A local average in the hard-core lattice gas on the Cairo pentagonal lattice with two types of bond

The infinite Cairo pentagonal lattice has sites A to F in each cell (x,y). With a bare letter meaning cell 0, the bonds of type 1 are the translates of A–B, A–E(0,−1), B–C(1,0), B–D, B–F(0,−1), C–E, D–E and E–F(−1,0); those of type 2 are the translates of A–C and D–F. Each site holds n = 0 or 1 particles. The Boltzmann weight has a factor (1 − nᵢnⱼ) for each bond of type 1, (1/2)^(nᵢnⱼ) for each bond of type 2 and (1/2)^nᵢ for each site. Bound ⟨nᵢ⟩ on site E, averaged over the lattice's symmetries, in any periodic Gibbs state.

Bounds are rounded outwards (lower ones down, upper ones up), and the gaps between them come from the printed numbers.

Averaging over lattice symmetries keeps a state Gibbs. In a Gibbs state any finite set of free sites has Boltzmann probabilities given its boundary (the Dobrushin–Lanford–Ruelle equations), but the boundary's distribution is unknown. So any quantity's average lies between its least and greatest conditional mean, and terms that average to zero by symmetry may be added to it first. The tables give these conditional means, with one boundary state for each distinct row of means, and in each ⟨X⟩ is the wanted average. Boundary states that break an exclusion, or leave the free sites no allowed state, cannot occur and are left out.

Let site 0 = B be free, with the boundary 1 = A, 2 = C(1,0), 3 = D, 4 = F(0,−1). Take X = n₀.
boundary | odds 0:1 | X
0000 | 2:1 | 1/3
0001 | 1:0 | 0
X is least at 0001, so ⟨X⟩ ≥ 0. X is greatest at 0000, so ⟨X⟩ ≤ 1/3.

Let sites 0 = A and 1 = B be free, with the boundary 2 = E(0,−1), 3 = C, 4 = C(1,0), 5 = D, 6 = F(0,−1). Take X = n₁, Y = n₂, V = n₀ and W = n₄. By symmetry ⟨X⟩ = ⟨Y⟩ and ⟨V⟩ = ⟨W⟩.
boundary | odds 00:01:10 | X | Y | V | W | X + (1/10)(X − Y) − (1/3)(V − W)
00000 | 2:1:1 | 1/4 | 0 | 1/4 | 0 | 0.192
00001 | 2:0:1 | 0 | 0 | 1/3 | 0 | −0.111
00100 | 2:0:1 | 0 | 0 | 1/3 | 1 | 0.222
01000 | 4:2:1 | 2/7 | 0 | 1/7 | 0 | 4/15
01001 | 4:0:1 | 0 | 0 | 1/5 | 0 | −0.067
01100 | 4:0:1 | 0 | 0 | 1/5 | 1 | 4/15
10000 | 2:1:0 | 1/3 | 1 | 0 | 0 | 4/15
10001 | 1:0:0 | 0 | 1 | 0 | 0 | −0.100
10100 | 1:0:0 | 0 | 1 | 0 | 1 | 0.233
X is least at 00001, 00100 and four other rows, so ⟨X⟩ ≥ 0. X + (1/10)(X − Y) − (1/3)(V − W) is greatest at 01000, 01100 and 10000, so ⟨X⟩ ≤ 4/15.

Let sites 0 = A, 1 = B and 2 = C(1,0) be free, with the boundary 3 = E(0,−1), 4 = C, 5 = D, 6 = F(0,−1), 7 = E(1,0), 8 = A(1,0). Take X = n₁, Y = (n₃ + n₇)/2, V = (n₀ + n₂)/2 and W = (n₅ + n₆)/2. By symmetry ⟨X⟩ = ⟨Y⟩ and ⟨V⟩ = ⟨W⟩.
boundary | odds 000:001:010:100:101 | X | Y | V | W | X + (4/25)(X − Y) − (12/25)(V − W) | X + (3/20)(X − Y) − (5/17)(V − W)
000000 | 4:2:2:2:1 | 2/11 | 0 | 3/11 | 0 | 2/25 | 0.129
000001 | 8:2:4:4:1 | 4/19 | 0 | 4/19 | 0 | 0.143 | 0.180
000010 | 2:0:1:1:0 | 1/4 | 1/2 | 1/8 | 0 | 0.150 | 0.176
000100 | 4:2:0:2:1 | 0 | 0 | 1/3 | 1/2 | 2/25 | 0.049
000101 | 8:2:0:4:1 | 0 | 0 | 4/15 | 1/2 | 0.112 | 0.069
000110 | 2:0:0:1:0 | 0 | 1/2 | 1/6 | 1/2 | 2/25 | 0.023
001100 | 4:2:0:2:1 | 0 | 0 | 1/3 | 1 | 0.320 | 0.196
001101 | 8:2:0:4:1 | 0 | 0 | 4/15 | 1 | 0.352 | 0.216
001110 | 2:0:0:1:0 | 0 | 1/2 | 1/6 | 1 | 0.320 | 0.170
010001 | 16:4:8:4:1 | 8/33 | 0 | 5/33 | 0 | 0.208 | 0.234
010010 | 4:0:2:1:0 | 2/7 | 1/2 | 1/14 | 0 | 0.217 | 0.233
010101 | 16:4:0:4:1 | 0 | 0 | 1/5 | 1/2 | 0.144 | 0.088
010110 | 4:0:0:1:0 | 0 | 1/2 | 1/10 | 1/2 | 0.112 | 0.043
011101 | 16:4:0:4:1 | 0 | 0 | 1/5 | 1 | 0.384 | 4/17
011110 | 4:0:0:1:0 | 0 | 1/2 | 1/10 | 1 | 0.352 | 0.190
100010 | 2:0:1:0:0 | 1/3 | 1 | 0 | 0 | 0.227 | 0.233
100110 | 1:0:0:0:0 | 0 | 1 | 0 | 1/2 | 2/25 | −0.003
101110 | 1:0:0:0:0 | 0 | 1 | 0 | 1 | 0.320 | 0.144
X + (4/25)(X − Y) − (12/25)(V − W) is least at 000000, 000100 and two other rows, so ⟨X⟩ ≥ 2/25. X + (3/20)(X − Y) − (5/17)(V − W) is greatest at 011101, so ⟨X⟩ ≤ 4/17.

Using every such identity gives a linear program for the boundary states' probabilities. Each row below adds one set of free sites, which replaces any that it contains. Gaps are relative to |⟨nᵢ⟩|, which is 0.126 at the last row's midpoint.
region added | unknowns | ⟨nᵢ⟩ ≥ | ⟨nᵢ⟩ ≤ | gap | time
each single site | 12 | 0.000 | 0.293 | 233% | 0.01 s
A, C | 13 | 0.000 | 0.293 | 233% | <0.01 s
A, B | 39 | 0.112 | 0.135 | 18% | 0.01 s
A, B, C(1,0) | 43 | 0.118 | 0.134 | 13% | 0.01 s
B(−1,0), A, C | 84 | 0.1244 | 0.1289 | 3.6% | 0.03 s
F(−1,−1), B(−1,0), A, C | 100 | 0.1248 | 0.1285 | 2.9% | 0.04 s
F(−1,−1), E(0,−1), B(−1,0), A, C | 108 | 0.1248 | 0.1285 | 2.9% | 0.03 s
D(0,−1), F(0,−1), A, B, A(1,0), C(1,0) | 200 | 0.1252 | 0.1285 | 2.6% | 0.1 s
A, C, D, E, F, A(0,1), B(0,1) | 256 | 0.12532 | 0.12596 | 0.51% | 0.2 s
D(0,−1), F(0,−1), C(1,−1), E(1,−1), A, B, A(1,0), C(1,0) | 392 | 0.12539 | 0.12589 | 0.40% | 0.6 s

In row 9, the range is [0.0000, 0.3001] from one region and its own symmetries alone, [0.1115, 0.1377] with identities between single sites and [0.1253, 0.1261] with those between pairs. The largest shifts, in total variation, that each neighbour alone can cause in a site's distribution sum to as much as 4×1/3 ≈ 1.33, so Dobrushin's criterion does not apply. With the weight (1/2)^(nᵢnⱼ) changed to w^(nᵢnⱼ), row 9 gives [0.1368, 0.1377] at w = 1/5, [0.1316, 0.1324] at w = 1/3, [0.1191, 0.1198] at w = 2/3 and [0.1143, 0.1150] at w = 4/5.